Positive operators on three qubits: is AB + BA ≥ 0?

X, Y, Z are Pauli matrices, and a string is a product of them. Show that A and B are nonnegative, and decide whether AB + BA ≥ 0, as it would be for numbers.
  (a) A = 6 − Z₃ + 3Z₁Z₃ + 2Y₁Y₃; B = 9 − 3Z₁X₂ + 4Y₁Y₂ − Z₃
  (b) A = 6 − Z₃ − 2Z₁Z₃ + 3Y₁Y₃; B = 4 − Z₁X₂ + Y₁Y₂ − 2Z₃
  (c) A = 5 + Z₃ + 3Z₁Z₃ − Y₁Y₃; B = 7 − Z₁X₂ + 4Y₁Y₂ + 2Z₃
  (d) A = 5 − Z₃ + Z₁Z₃ − 3Y₁Y₃; B = 6 + Z₁X₂ + Y₁Y₂ − 4Z₃

Bounds are rounded outwards (lower ones down, upper ones up).

(a) A sum Σ aP of mutually anticommuting strings squares to Σ a², so it is at least −√(Σ a²). Splitting the terms into such groups,
  −Z₃ + 2Y₁Y₃ ≥ −√(1 + 4) = −√5
  3Z₁Z₃ ≥ −3
and A ≥ 3 − √5 ≥ 0.76. Likewise
  −3Z₁X₂ + 4Y₁Y₂ − Z₃ ≥ −8 (term by term)
and B ≥ 1. If A and B commuted, that would settle it. But AB − BA = −24iX₁Y₂Z₃ − 12iX₁X₂Y₃ − 4iY₁X₃.

Anticommuting pairs drop out of the symmetric product: AB + BA = 110 + 6Z₁X₂Z₃ − 8Y₁Y₂Z₃ − 30Z₃ − 18X₂Z₃ − 6Z₁ + 54Z₁Z₃ + 16Y₂Y₃ + 36Y₁Y₃ − 36Z₁X₂ + 48Y₁Y₂. The question is whether M = AB + BA = 110 + 2H is nonnegative, where H = 3Z₁X₂Z₃ − 4Y₁Y₂Z₃ − 15Z₃ − 9X₂Z₃ − 3Z₁ + 27Z₁Z₃ + 8Y₂Y₃ + 18Y₁Y₃ − 18Z₁X₂ + 24Y₁Y₂.

Take the state (unnormalized, with Z = 1 on ↑):
  3|↑↑↑⟩ + 2|↑↑↓⟩ + 3|↑↓↑⟩ − 2|↑↓↓⟩ − 7|↓↑↑⟩ + 7|↓↓↑⟩ on sites 1, 2 and 3, with ⟨Z₁⟩ = ⟨X₂Z₃⟩ = −18/31, ⟨Z₃⟩ = ⟨Z₁X₂⟩ = 27/31, ⟨Y₁Y₂⟩ = ⟨Y₁Y₂Z₃⟩ = −21/31, ⟨Y₁Y₃⟩ = −14/31, ⟨Z₁Z₃⟩ = −22/31, ⟨Y₂Y₃⟩ = 6/31, ⟨Z₁X₂Z₃⟩ = 1
This gives ⟨H⟩ = 3 − 4·(−21/31) − 15·(27/31) − 9·(−18/31) − 3·(−18/31) + 27·(−22/31) + 8·(6/31) + 18·(−14/31) − 18·(27/31) + 24·(−21/31) = −1800/31 ≤ −58.0645. Then ⟨M⟩ = 110 + 2·(−1800/31) = −190/31 ≤ −6.1290, so the inequality is false. M's least eigenvalue (uncertified) is about −6.839.

(b) Grouping the terms,
  −Z₃ + 3Y₁Y₃ ≥ −√(1 + 9) = −√10
  −2Z₁Z₃ ≥ −2
and A ≥ 4 − √10 ≥ 0.83. Likewise
  −Z₁X₂ + Y₁Y₂ − 2Z₃ ≥ −4 (term by term)
and B ≥ 0. But AB − BA = 4iX₁Y₂Z₃ − 6iX₁X₂Y₃ − 12iY₁X₃.

Now AB + BA = 52 + 2Z₁X₂Z₃ − 2Y₁Y₂Z₃ − 32Z₃ + 4X₂Z₃ + 8Z₁ − 16Z₁Z₃ + 6Y₂Y₃ + 24Y₁Y₃ − 12Z₁X₂ + 12Y₁Y₂. The question is whether M = AB + BA = 52 + 2H is nonnegative, where H = Z₁X₂Z₃ − Y₁Y₂Z₃ − 16Z₃ + 2X₂Z₃ + 4Z₁ − 8Z₁Z₃ + 3Y₂Y₃ + 12Y₁Y₃ − 6Z₁X₂ + 6Y₁Y₂.

Take the state:
  7|↑↑↑⟩ + |↑↑↓⟩ + 7|↑↓↑⟩ − |↑↓↓⟩ − 4|↓↑↑⟩ + 2|↓↑↓⟩ + 4|↓↓↑⟩ + 2|↓↓↓⟩ on sites 1, 2 and 3, with ⟨Z₁⟩ = ⟨X₂Z₃⟩ = ⟨Y₂Y₃⟩ = 3/7, ⟨Z₃⟩ = ⟨Z₁X₂⟩ = 6/7, ⟨Y₁Y₂⟩ = −6/7, ⟨Y₁Y₃⟩ = −18/35, ⟨Z₁Z₃⟩ = 18/35, ⟨Y₁Y₂Z₃⟩ = −26/35, ⟨Z₁X₂Z₃⟩ = 1
This gives ⟨H⟩ = 1 + 26/35 − 16·(6/7) + 2·(3/7) + 4·(3/7) − 8·(18/35) + 3·(3/7) + 12·(−18/35) − 6·(6/7) + 6·(−6/7) = −1004/35 ≤ −28.6857. Then ⟨M⟩ = 52 + 2·(−1004/35) = −188/35 ≤ −5.3714, so the inequality is false. M's least eigenvalue is about −5.671.

(c) Grouping the terms,
  Z₃ − Y₁Y₃ ≥ −√(1 + 1) = −√2
  3Z₁Z₃ ≥ −3
and A ≥ 2 − √2 ≥ 0.58. Likewise
  −Z₁X₂ + 4Y₁Y₂ + 2Z₃ ≥ −7 (term by term)
and B ≥ 0. But AB − BA = −24iX₁Y₂Z₃ + 2iX₁X₂Y₃ − 4iY₁X₃.

Now AB + BA = 74 − 2Z₁X₂Z₃ + 8Y₁Y₂Z₃ + 34Z₃ − 6X₂Z₃ + 12Z₁ + 42Z₁Z₃ − 8Y₂Y₃ − 14Y₁Y₃ − 10Z₁X₂ + 40Y₁Y₂. The question is whether M = AB + BA = 74 + 2H is nonnegative, where H = −Z₁X₂Z₃ + 4Y₁Y₂Z₃ + 17Z₃ − 3X₂Z₃ + 6Z₁ + 21Z₁Z₃ − 4Y₂Y₃ − 7Y₁Y₃ − 5Z₁X₂ + 20Y₁Y₂.

Take the state:
  6|↑↑↓⟩ + 6|↑↓↓⟩ + |↓↑↑⟩ − 3|↓↑↓⟩ + |↓↓↑⟩ + 3|↓↓↓⟩ on sites 1, 2 and 3, with ⟨Z₁⟩ = 13/23, ⟨Z₃⟩ = −22/23, ⟨Y₁Y₂⟩ = −18/23, ⟨Y₁Y₃⟩ = 6/23, ⟨Z₁X₂⟩ = 22/23, ⟨Z₁Z₃⟩ = −14/23, ⟨X₂Z₃⟩ = −13/23, ⟨Y₂Y₃⟩ = −3/23, ⟨Y₁Y₂Z₃⟩ = 18/23, ⟨Z₁X₂Z₃⟩ = −1
This gives ⟨H⟩ = 1 + 4·(18/23) + 17·(−22/23) − 3·(−13/23) + 6·(13/23) + 21·(−14/23) − 4·(−3/23) − 7·(6/23) − 5·(22/23) + 20·(−18/23) = −956/23 ≤ −41.5652. Then ⟨M⟩ = 74 + 2·(−956/23) = −210/23 ≤ −9.1304, so the inequality is false. M's least eigenvalue is about −9.362.

(d) Grouping the terms,
  −Z₃ − 3Y₁Y₃ ≥ −√(1 + 9) = −√10
  Z₁Z₃ ≥ −1
and A ≥ 4 − √10 ≥ 0.83. Likewise
  Z₁X₂ + Y₁Y₂ − 4Z₃ ≥ −6 (term by term)
and B ≥ 0. But AB − BA = −2iX₁Y₂Z₃ − 6iX₁X₂Y₃ + 24iY₁X₃.

Now AB + BA = 68 − 2Z₁X₂Z₃ − 2Y₁Y₂Z₃ − 52Z₃ + 2X₂Z₃ − 8Z₁ + 12Z₁Z₃ − 6Y₂Y₃ − 36Y₁Y₃ + 10Z₁X₂ + 10Y₁Y₂. The question is whether M = AB + BA = 68 + 2H is nonnegative, where H = −Z₁X₂Z₃ − Y₁Y₂Z₃ − 26Z₃ + X₂Z₃ − 4Z₁ + 6Z₁Z₃ − 3Y₂Y₃ − 18Y₁Y₃ + 5Z₁X₂ + 5Y₁Y₂.

Take the state:
  4|↑↑↑⟩ + 2|↑↑↓⟩ − 4|↑↓↑⟩ + 2|↑↓↓⟩ + 7|↓↑↑⟩ − |↓↑↓⟩ + 7|↓↓↑⟩ + |↓↓↓⟩ on sites 1, 2 and 3, with ⟨Z₁⟩ = ⟨Y₂Y₃⟩ = −3/7, ⟨Z₃⟩ = 6/7, ⟨Y₁Y₂⟩ = ⟨Z₁X₂⟩ = −6/7, ⟨Y₁Y₃⟩ = 18/35, ⟨Z₁Z₃⟩ = −18/35, ⟨X₂Z₃⟩ = 3/7, ⟨Y₁Y₂Z₃⟩ = −26/35, ⟨Z₁X₂Z₃⟩ = −1
This gives ⟨H⟩ = 1 + 26/35 − 26·(6/7) + 3/7 − 4·(−3/7) + 6·(−18/35) − 3·(−3/7) − 18·(18/35) + 5·(−6/7) + 5·(−6/7) = −1331/35 ≤ −38.0285. Then ⟨M⟩ = 68 + 2·(−1331/35) = −282/35 ≤ −8.0571, so the inequality is false. M's least eigenvalue is about −8.173.